Ground-state phase diagram of the Ising model on the trellis lattice

The infinite trellis lattice has sites (0,0), (0,1), repeated with periods (2,0) and (1,2), with metric R² = x² + 3y². Each site has a spin σ = ±1, and H = Σ J σᵢσⱼ, counting each pair once, with couplings labelled by symmetry class.

class | R² | example | pairs per site
1 | 3 | (0,0) to (0,1) | 1/2
2 | 4 | (1,−1) to (0,0) | 1
2′ | 4 | (0,0) to (2,0) | 1
10 | 28 | (0,0) to (1,3) | 1

Bound the ground-state energy per site, E₀, for all real J₁, J₂, J₂′ and J₁₀.

With spatial averages C = ⟨σᵢσⱼ⟩, the energy per site is E = (1/2)J₁C₁ + J₂C₂ + J₂′C₂′ + J₁₀C₁₀. An inequality that holds in every state of a small cluster can be averaged over all the cluster's symmetry images. That makes it a linear constraint on these moments in any configuration, periodic or not. Below, a, b, c, … are the values on a cluster's sites, in order, and brackets give the classes of their pairs.

On the equilateral triangle a (1,−1), b (0,0), c (2,0) [ab, ac in class 2; bc in 2′], ⟨(b+c−a)²⟩ = 3 − 4C₂ + 2C₂′ ≥ 1, as the sum is odd, so L₁ = 1 − 2C₂ + C₂′ ≥ 0.
On the triangle a (0,0), b (2,0), c (1,3) [ab in 2′; ac, bc in 10], (a+b−c)² ≥ 1 gives L₂ = 1 + C₂′ − 2C₁₀ ≥ 0.
On the sites of L₂, (a+b+c)² ≥ 1 gives L₃ = 1 + C₂′ + 2C₁₀ ≥ 0.
On the sites of L₁, (a+b+c)² ≥ 1 gives L₄ = 1 + 2C₂ + C₂′ ≥ 0.
On the parallelogram a (1,3), b (1,2), c (0,1), d (0,0) [ab, cd in 1; bc in 2; da in 10], one of a = b, b = c, c = d, d ≠ a must fail. Their failure rates obey 2(1 − C₁)/2 + (1 − C₂)/2 + (1 + C₁₀)/2 ≥ 1, or L₅ = 2 − 2C₁ − C₂ + C₁₀ ≥ 0.
On the parallelogram a (1,2), b (1,3), c (0,0), d (0,1) [ab, cd in 1; da in 2; bc in 10], one of a = b, b = c, c = d, d ≠ a must fail. Their failure rates obey 2(1 − C₁)/2 + (1 − C₁₀)/2 + (1 + C₂)/2 ≥ 1, or L₆ = 2 − 2C₁ + C₂ − C₁₀ ≥ 0.
On the parallelogram a (1,2), b (0,1), c (0,0), d (1,3) [bc, da in 1; ab in 2; cd in 10], one of a = b, b ≠ c, c ≠ d, d ≠ a must fail. Their failure rates obey (1 − C₂)/2 + 2(1 + C₁)/2 + (1 + C₁₀)/2 ≥ 1, or L₇ = 2 + 2C₁ − C₂ + C₁₀ ≥ 0.
On the parallelogram a (1,3), b (0,0), c (0,1), d (1,2) [bc, da in 1; cd in 2; ab in 10], one of a = b, b ≠ c, c ≠ d, d ≠ a must fail. Their failure rates obey (1 − C₁₀)/2 + 2(1 + C₁)/2 + (1 + C₂)/2 ≥ 1, or L₈ = 2 + 2C₁ + C₂ − C₁₀ ≥ 0.

These, with the obvious 1 − C₂′ ≥ 0, enclose a polytope with 8 vertices. As E is linear, its least value at a vertex bounds E₀ from below.

vertex | k with Lₖ = 0 | C₁ | C₂ | C₂′ | C₁₀ | E
I | 1, 2, 5, 6 | 1 | 1 | 1 | 1 | (J₁ + 2J₂ + 2J₂′ + 2J₁₀)/2
II | 3, 4, 7, 8 | −1 | −1 | 1 | −1 | (2J₂′ − J₁ − 2J₂ − 2J₁₀)/2
III | 1, 2, 3, 4, 5, 6 | 1 | 0 | −1 | 0 | (J₁ − 2J₂′)/2
IV | 3, 4, 5, 6 | 1 | −1 | 1 | −1 | (J₁ − 2J₂ + 2J₂′ − 2J₁₀)/2
V | 1, 2, 7, 8 | −1 | 1 | 1 | 1 | (2J₂ + 2J₂′ + 2J₁₀ − J₁)/2
VI | 1, 2, 3, 4, 7, 8 | −1 | 0 | −1 | 0 | (−J₁ − 2J₂′)/2
VII | 1, 3, 5, 7 | 0 | 1 | 1 | −1 | J₂ + J₂′ − J₁₀
VIII | 2, 4, 6, 8 | 0 | −1 | 1 | 1 | J₂′ + J₁₀ − J₂

Periodic structures realize these:
I: σ = +1 everywhere.
II: σ = −1 only where y ≡ 0 mod 2 (2-site cell).
III: σ = −1 only where 2x − y ≡ 0, 7 mod 8 (4-site cell).
IV: σ = −1 only where x ≡ 0 mod 2 (4-site cell).
V: σ = −1 only where x + y ≡ 0 mod 2 (4-site cell).
VI: σ = −1 only where 2x − y ≡ 0, 3 mod 8 (4-site cell).
VII: σ = −1 only where y ≡ 0, 1, 2, 7 mod 8 (8-site cell).
VIII: σ = −1 only where y ≡ 0, 1, 3, 6 mod 8 (8-site cell).

As all 8 are realized, the bound is always exact. A realized vertex is a ground state wherever no adjacent vertex (in brackets) is lower, for example:
VI: 2J₂′ ≥ J₂ + J₁₀ (II), J₁ ≥ 0 (III), J₂ + 2J₂′ + J₁₀ ≥ 0 (V), J₁ + 2J₂ + 4J₂′ ≥ 2J₁₀ (VII), J₁ + 4J₂′ + 2J₁₀ ≥ 2J₂ (VIII).
VII: J₁ + 4J₁₀ ≥ 0 (I), J₁ + 4J₂ ≤ 0 (II), J₁ + 2J₁₀ ≥ 2J₂ + 4J₂′ (III), J₁ ≥ 4J₂ (IV), 4J₁₀ ≥ J₁ (V), 2J₁₀ ≥ J₁ + 2J₂ + 4J₂′ (VI).
VIII: J₁ + 4J₂ ≥ 0 (I), J₁ + 4J₁₀ ≤ 0 (II), J₁ + 2J₂ ≥ 4J₂′ + 2J₁₀ (III), J₁ ≥ 4J₁₀ (IV), 4J₂ ≥ J₁ (V), 2J₂ ≥ J₁ + 4J₂′ + 2J₁₀ (VI).

The last table starts from the box in which each moment has its own range, and admits the Lₖ by cluster size. It counts the region's vertices and those that a structure realizes. The searches whose results were kept took 0.5 s.

inequalities | vertices | realized | relative volume
none | 16 | 4 | 4.00
up to 3 sites | 10 | 6 | 1.33
up to 4 sites | 8 | 8 | 1.00